Young-diagram inequalities for the SU(3) four-leg tube

For each n ∈ ℤ, the sites aₙ, bₙ, cₙ and dₙ have three states (colours), P swaps two sites, and

H = Σₙ [P(aₙ, aₙ₊₁) + P(bₙ, bₙ₊₁) + P(cₙ, cₙ₊₁) + P(dₙ, dₙ₊₁) + P(aₙ, bₙ) + P(aₙ, cₙ) + P(bₙ, dₙ) + P(cₙ, dₙ)].

Bound the ground-state energy per cell, e, in exact rationals.

Bounds are rounded outwards (lower ones down, upper ones up), but values after ≈ are rounded to the nearest. The gap and percentages come from the printed bounds.

Averaged over n, let x = ⟨P(aₙ, aₙ₊₁) + P(bₙ, bₙ₊₁) + P(cₙ, cₙ₊₁) + P(dₙ, dₙ₊₁)⟩/4 and y = ⟨P(aₙ, bₙ) + P(aₙ, cₙ) + P(bₙ, dₙ) + P(cₙ, dₙ)⟩/4, so that e = 4x + 4y. A block here is two groups of sites, with one coupling inside each and one between them. The sum P(A) of all swaps in a group equals Σ(column − row) over the boxes of its Young diagram, which has at most three rows and is written by row lengths. The swaps across are P(A; B) = P(A ∪ B) − P(A) − P(B), and α⊗β → γ gives the diagrams of A, B and A ∪ B. A block's lowest level, averaged over its images under the lattice's symmetries, is a linear inequality on the means, and a linear program combines these.

Single bonds give x ≥ −1 and y ≥ −1, so e ≥ −4 − 4 = −8. Such blocks of three gain nothing in x and y alone.

Blocks of four sites:
- P(a₁, b₂; b₁, a₂) is least for [11]⊗[2] → [211], at −2 + 1 − 1 = −2, tied with [2]⊗[11] → [211] and [2]⊗[2] → [22], so x + y ≥ −1 (the last optimum had −2).
Then e = 4(x + y) ≥ −4. An optimal point is x = −1, y = 0. Such blocks of five or six gain nothing in x and y alone.

All two-group blocks of up to six among nine consecutive sites (ordered a₁, b₁, c₁, d₁, a₂, …), with 8 unknowns, stay at −4.

From above, take products of antisymmetrized blocks. A swap is −1 inside one, and between blocks its mean is the chance of equal colours. Periods of 1, 2 and 3 cells were searched.
- Single sites, repeated every two cells: give colour 1 to a₁, d₁, b₂, c₂ and colour 2 to b₁, c₁, a₂, d₂. Then x = 0 and y = 0, so e ≤ 0.
- Pairs, repeated every three cells: antisymmetrize a₁a₂ in colours {1, 2}, d₁d₂ in colours {1, 2}, b₂b₃ in colours {1, 2} and c₂c₃ in colours {1, 2}; give colour 3 to b₁, c₁, a₃, d₃. Then x = (−4×1 + 8×0)/12 = −1/3 and y = (8×0 + 4×1/2)/12 = 1/6, so e ≤ −2/3 ≈ −0.6667.
- Up to three sites, repeated every three cells: antisymmetrize a₁b₁c₁ in a singlet, d₁b₂d₂ in a singlet, a₂c₂a₃ in a singlet and b₃c₃d₃ in a singlet. Then x = (10×1/3 − 2×1)/12 = 1/9 and y = (−6×1 + 6×1/3)/12 = −1/3, so e ≤ −8/9 ≈ −0.8889.

Numerically, weighted clusters of 9 sites certify e ≥ −3.728 (0.4 s for the best cluster tried), and a matrix-product state of bond dimension 32 certifies e ≤ −2.304 (6 s). The gap between the rational bounds −4 and −8/9 is 3.11, about 63% of the best upper bound's depth below the infinite-temperature energy of 8/3.

The matrix-product state has x = −0.337 and y = −0.239 (uncertified).

With coupling J on the y bonds, e = 4x + 4Jy. Other blocks then matter too:
- P(a₁, d₁; b₁, c₁) is least for [11]⊗[2] → [211], at −2 + 1 − 1 = −2, tied with [2]⊗[11] → [211] and [2]⊗[2] → [22], so y ≥ −1/2.

J | optimal x, y | e ≥
0 to 1 | −1, 0 | −4
1 to 4 | −1/2, −1/2 | −2 − 2J